Bounds on ground-state correlations in the Hubbard model on the kagome lattice at n = 5/9

Spin-½ electrons move on an infinite two-dimensional lattice with sites A, B and C in each cell. Each cell's bonds, with the far end's cell offset in brackets, are A–B, A–C, B–C, B–A(1,0), C–A(0,1), B–C(1,−1). Each site has four bonds.

  H = −Σ_bonds t T_ij + Σ_sites U d_i,

with T_ij = Σ_σ (c†_iσ c_jσ + h.c.), n_i = n_i↑ + n_i↓ and d_i = n_i↑ n_i↓. Here t = 1 and U = 4. There are n = 5/9 electrons per site, or 5/3 per cell, and e is the ground-state energy per site. What can be proved about ⟨d(A00)⟩ and ⟨T(A00,B00)⟩ and about other local means, in any ground state averaged over the translations and point symmetries of H? Sites are named by position, so B10 is site B of cell (1,0).

Bounds and proved ranges are rounded outwards (lower ends down, upper ends up), and a tiny safety margin can shift even round values. Percentages and ratios come from the printed numbers.

Averaging also over spin rotations changes none of the means bounded here. The state's expectation values (moments) have the given density, and obey four more kinds of constraint. Minimizing and maximizing a mean over all symmetric moments that do so is a semidefinite program, whose dual certifies the range.

Positivity: ⟨O†O⟩ ≥ 0 for every O on one bond, and for all linear combinations of the following. Operators are taken from windows: those of radius 0 to 3, counted in bonds, around the sites A00 B00 C00 A01 hold 4, 11, 24 and 41 sites. The largest supplies c_i; b_i. That of radius 0 supplies S_i; {n_i, n_i²}; c_i c_i; c†_i c_j; c_i c_j; ñ_i c_j; S_i c_j; c†_i c_j c_j; S_i S_j; S_i c_l. Here a pair i, j is a bond; l is two bonds from i; ñ_i = n_i − 1; b_iσ = (2n_i,−σ − 1)c_iσ; S is the spin. Adjoints and all spin components are included. Positivity is also imposed for all O on the sites A00 B00 C00, A01 B01 C10 and A00 B00 A10. These involve 760 moments and give e ≥ −1.375.

Energy: a ground state lies below every trial state. Uncorrelated sites, filled at random so as to minimize just the on-site terms, have energy 0. A Hartree–Fock state with no appreciable local spins and about equal densities on all sites gives e ≤ −1.229. Separate strips holding 8/9 of the bonds, in matrix-product states of bond dimension 120, give e ≤ −1.210. So the moments' energy is held below −1.229.

Stationarity: ⟨[H, O]⟩ = 0 for every number-conserving O. A search among O of low degree gave 26 independent equations with no new moments, raising the bound to −1.373. An example follows. We write P_ij = c†_i↑ c†_i↓ c_j↓ c_j↑ + h.c., X_ij = Σ_σ (c†_iσ c_jσ + h.c.) n_i,−σ, Y_ij = Σ_σ (c†_iσ c_jσ + h.c.)(n_i,−σ − n_j,−σ)², S_ij = ½ c†_i σ c_j + h.c. (σ being the Pauli matrices) and R_kij = c†_k↑ c†_k↓ (c_i↓ c_j↑ + c_j↓ c_i↑) + h.c.
O = Σ_σ n_i,−σ c†_iσ c_jσ − h.c., with i = B01, j = A01, gives after merging equivalent terms
  4⟨d(A01)⟩ − ⟨n(A01) n(B01)⟩ + 4⟨S(A01)·S(B01)⟩ + 2⟨P(A01,B01)⟩ + ⟨X(A01,B01)⟩ + 2⟨Y(A01,B01)⟩ + ⟨X(A01,A11)⟩ + ⟨X(C00,B01)⟩ − 0.5⟨n(A01) T(B01,C01)⟩ + 2⟨S(A01)·S(B01,C01)⟩ + ⟨R(A01,B01,C01)⟩ − 0.5⟨n(B01) T(A01,A11)⟩ + 2⟨S(B01)·S(A01,A11)⟩ + ⟨R(B01,A01,A11)⟩ − 0.5⟨n(B01) T(A01,C10)⟩ + 2⟨S(B01)·S(A01,C10)⟩ + ⟨R(B01,A01,C10)⟩ = 0.
Without stationarity, the moments found at the lowest and highest ⟨d(A00)⟩ make it −0.93 and 0.77.

Stability: the state is a ground state of H − μN for some chemical potential μ, so ⟨O†[H − μN, O]⟩ ≥ 0. This is imposed for linear combinations of one-site operators from the window of radius 0. Since μ is unknown, they have to conserve N. For Hermitian O it is the sum rule ⟨[O, [H, O]]⟩ ≥ 0:
  O = d(A00) gives 4⟨X(A00,B00)⟩ ≥ 0;
  O = n(A00) gives 4⟨T(A00,B00)⟩ ≥ 0.

The table has the proved ranges as constraints are added, and then as some are weakened again.
constraints | ⟨d(A00)⟩ | ⟨T(A00,B00)⟩ | seconds
single bonds and energy | 0.000 to 0.198 | 0.614 to 1.112 | <0.1
positivity and energy | 0.001 to 0.082 | 0.618 to 0.778 | 5
+ stationarity | 0.011 to 0.068 | 0.637 to 0.760 | 5
+ stability | 0.011 to 0.068 | 0.637 to 0.760 | 5
no energy ceiling | 0.000 to 0.278 | −0.001 to 0.760 | 4
no energy ceiling and no stability | 0.000 to 0.278 | −0.546 to 0.760 | 4
For ⟨d(A00)⟩, stationarity narrows the range by 30%. With no ceiling it is 4.9 times as wide. For ⟨T(A00,B00)⟩, stationarity narrows the range by 23%. With no ceiling it is 6.2 times as wide, and there stability cuts 42% of the range.

With all constraints, the proved ranges are these, beside uncertified values.
mean | bonds apart | proved range | best trial state
⟨d(A00)⟩ | 0 | 0.011 to 0.068 | 0.077
⟨T(A00,B00)⟩ | 1 | 0.637 to 0.760 | 0.769
⟨T(B00,A01)⟩ | 2 | −0.076 to 0.305 | 0.155
⟨T(A00,A01)⟩ | 2 | −0.041 to 0.321 | 0.202
⟨S(A00)·S(B00)⟩ | 1 | −0.124 to 0.006 | −0.055
⟨S(B00)·S(A01)⟩ | 2 | −0.211 to 0.090 | −0.002
⟨S(A00)·S(A01)⟩ | 2 | −0.217 to 0.090 | −0.004
⟨n(A00) n(B00)⟩ | 1 | 0.174 to 0.353 | 0.235
⟨n(B00) n(A01)⟩ | 2 | 0.093 to 0.529 | 0.306
⟨n(A00) n(A01)⟩ | 2 | 0.086 to 0.526 | 0.304
⟨P(A00,B00)⟩ | 1 | −0.011 to 0.100 | 0.074

The sign of the spin correlation is left open for ⟨S(A00)·S(B00)⟩, ⟨S(B00)·S(A01)⟩ and ⟨S(A00)·S(A01)⟩. The best trial state, which need not be stationary or stable, lies outside the range for ⟨d(A00)⟩ and ⟨T(A00,B00)⟩. The energy itself is known to 12% of the 1.229 gained over the uncorrelated sites: −1.373 ≤ e ≤ −1.229.